Barta's bound for the XY model on a polyhedron of 12 triangles, 6 quadrilaterals and 2 hexagons

For 18 spins 1/2, H = Σ (−SᵢˣSⱼˣ − SᵢʸSⱼʸ) over 36 bonds: the path 1–2–…–18, 1–3, 1–9, 2–9, 2–12, 3–5, 3–14, 4–6, 5–15, 6–8, 6–16, 7–9, 8–18, 10–12, 10–18, 11–18, 12–14, 13–15, 15–17, 16–18. Bound the lowest energy E with total Sᶻ = 0, and the step from E to the lowest energy with Sᶻ = 1.

Bounds are rounded outwards (lower ones down, upper ones up) unless marked “about”, and the stars' minima are rounded down. Errors and the step's range come from the printed bounds.

Every exchange element is −1/2, though the graph has odd loops, so E ≥ min Hψ/ψ for any ψ > 0 on the 48,620 configurations with 9 spins down. If a counts antiparallel bonds, ψ = 1 has Hψ/ψ = −0.5a. As a is at most 27 and averages 36×2×9×9/(18×17) = 324/17, −13.5 ≤ E ≤ −9.529.

Take ψ = tᵃ with t = 1.1. Exchanging an antiparallel bond's spins adds −½t^(the change in a) to the diagonal energy. The worst configuration at each a:
a | configurations | down spins of the worst | Hψ/ψ
27 | 40 | {1,2,4,5,8,10,11,14,16} | −½(4t⁻¹ + 4t⁻² + 8t⁻³ + 2t⁻⁴ + 8t⁻⁵ + t⁻⁷) ≥ −9.900
26 | 162 | {1,3,4,7,8,10,12,15,16} | −½(10t⁻¹ + 8t⁻² + 8t⁻³) ≥ −10.857
25 | 432 | {1,4,7,8,10,12,14,15,16} | −½(3t + 2 + 8t⁻¹ + 6t⁻² + 4t⁻³ + 2t⁻⁴) ≥ −10.952
24 | 1238 | {2,3,4,8,9,11,13,15,16} | −½(2t + 4 + 14t⁻¹ + 4t⁻²) ≥ −11.117
23 | 2724 | {2,3,6,8,9,11,14,15,16} | −½(7t + 4 + 6t⁻¹ + 6t⁻²) ≥ −11.057
22 | 4614 | {1,3,6,7,10,11,14,15,16} | −½(8t + 8 + 6t⁻¹) ≥ −11.128
21 | 6316 | {1,2,5,6,8,11,12,15,16} | −½(2t² + 10t + 6 + 3t⁻¹) ≥ −11.074
20 | 6936 | {1,2,5,6,7,11,12,15,16} | −½(2t³ + 2t² + 10t + 6) ≥ −11.041
19 | 6768 | {1,2,4,6,7,11,12,13,16} | −½(4t³ + 2t² + 9t + 4) ≥ −10.822
18 | 5984 | {2,4,6,7,9,10,12,13,16} | −½(4t³ + 4t² + 10t) ≥ −10.582
17 | 4824 | {4,5,6,7,9,10,11,13,15} | −½(t⁵ + t⁴ + 3t³ + 3t² + 6t + 2 + t⁻¹) ≥ −10.104
16 | 3516 | {2,5,7,9…13,15} | −½(t⁵ + t⁴ + 4t³ + 3t² + 6t + t⁻¹) ≥ −9.769
15 | 2292 | {4,5,6,7,9…13} | −½(2t⁵ + 2t⁴ + 4t³ + 2t² + 4t + t⁻¹) ≥ −9.602
14 | 1440 | {3…7,10,11,12,14} | −½(2t⁵ + 2t⁴ + 6t³ + 2t² + 2t) ≥ −9.378
13 | 624 | {4,6…13} | −½(t⁵ + 3t⁴ + 6t³ + t² + 2t) ≥ −8.700
12 | 420 | {1…6,10,11,12} | −½(t⁷ + t⁵ + 2t⁴ + 5t³ + 2t² + t) ≥ −8.332
11 | 180 | {1…6,8,9,10} | −½(2t⁷ + 2t⁵ + t³ + t² + 3t + 1 + t⁻¹) ≥ −7.435
10 | 102 | {1…5,9,10,11,12} | −½(4t⁵ + 4t⁴ + 2t³) ≥ −7.481
8 | 6 | {1,2,3,9…14} | −½(4t⁵ + 4t⁴) ≥ −6.150
6 | 2 | {1…9} | −½(6t⁷) ≥ −5.847
So E ≥ −11.128. Raising t worsens the row a = 22, and lowering it a = 24. Numerically, those values of a hold 19% and 8.0% of the true state's weight.

For comparison, a star of d bonds with Sᶻ = m has its lowest level at −Δ/4 − ½√((d+1)²/4 + (Δ² − 1)m²) if |m| ≤ (d − 1)/2, where Δ = 0 is the zz coupling. Its polarized states, at Δd/4, lie higher. H is half the sum of the stars of 3, 4 and 5 bonds around every site, with the minima −4/4, −½√(2.5² − 1×0.5²) and −6/4, so E ≥ ½(−6×1 − 6×1.225 − 6×1.5) = −11.175.

The eigenvector certifies −10.14877 ≤ E ≤ −10.14876. Barta's and Rayleigh's bounds, each optimized, with parameters counted after symmetry and errors relative to that upper end:
  tᵃ (1 parameter, 0.1 s): −11.126 (9.6%) and −10.048 (0.99%)
  a factor per bond (4 parameters, 0.1 s): −10.864 (7.0%) and −10.096 (0.52%)
  + pairs at distance 2 (12 parameters, 0.3 s): −10.453 (3.0%) and −10.1409 (0.077%)
  + all pairs (18 parameters, 0.4 s): −10.328 (1.8%) and −10.1469 (0.018%)
Rayleigh's best t is about 1.149, and at its unrounded value Barta's bound is about −11.6.

With 8 spins down, such functions give [−10.225, −10.0223]. So by them alone the step lies between −10.225 + 10.1469 = −0.0781 and −10.0223 + 10.328 = 0.3057, which doesn't even show its sign. That sector's eigenvector certifies [−10.02431, −10.02430], and the two eigenvectors narrow the difference to [0.12445, 0.12447].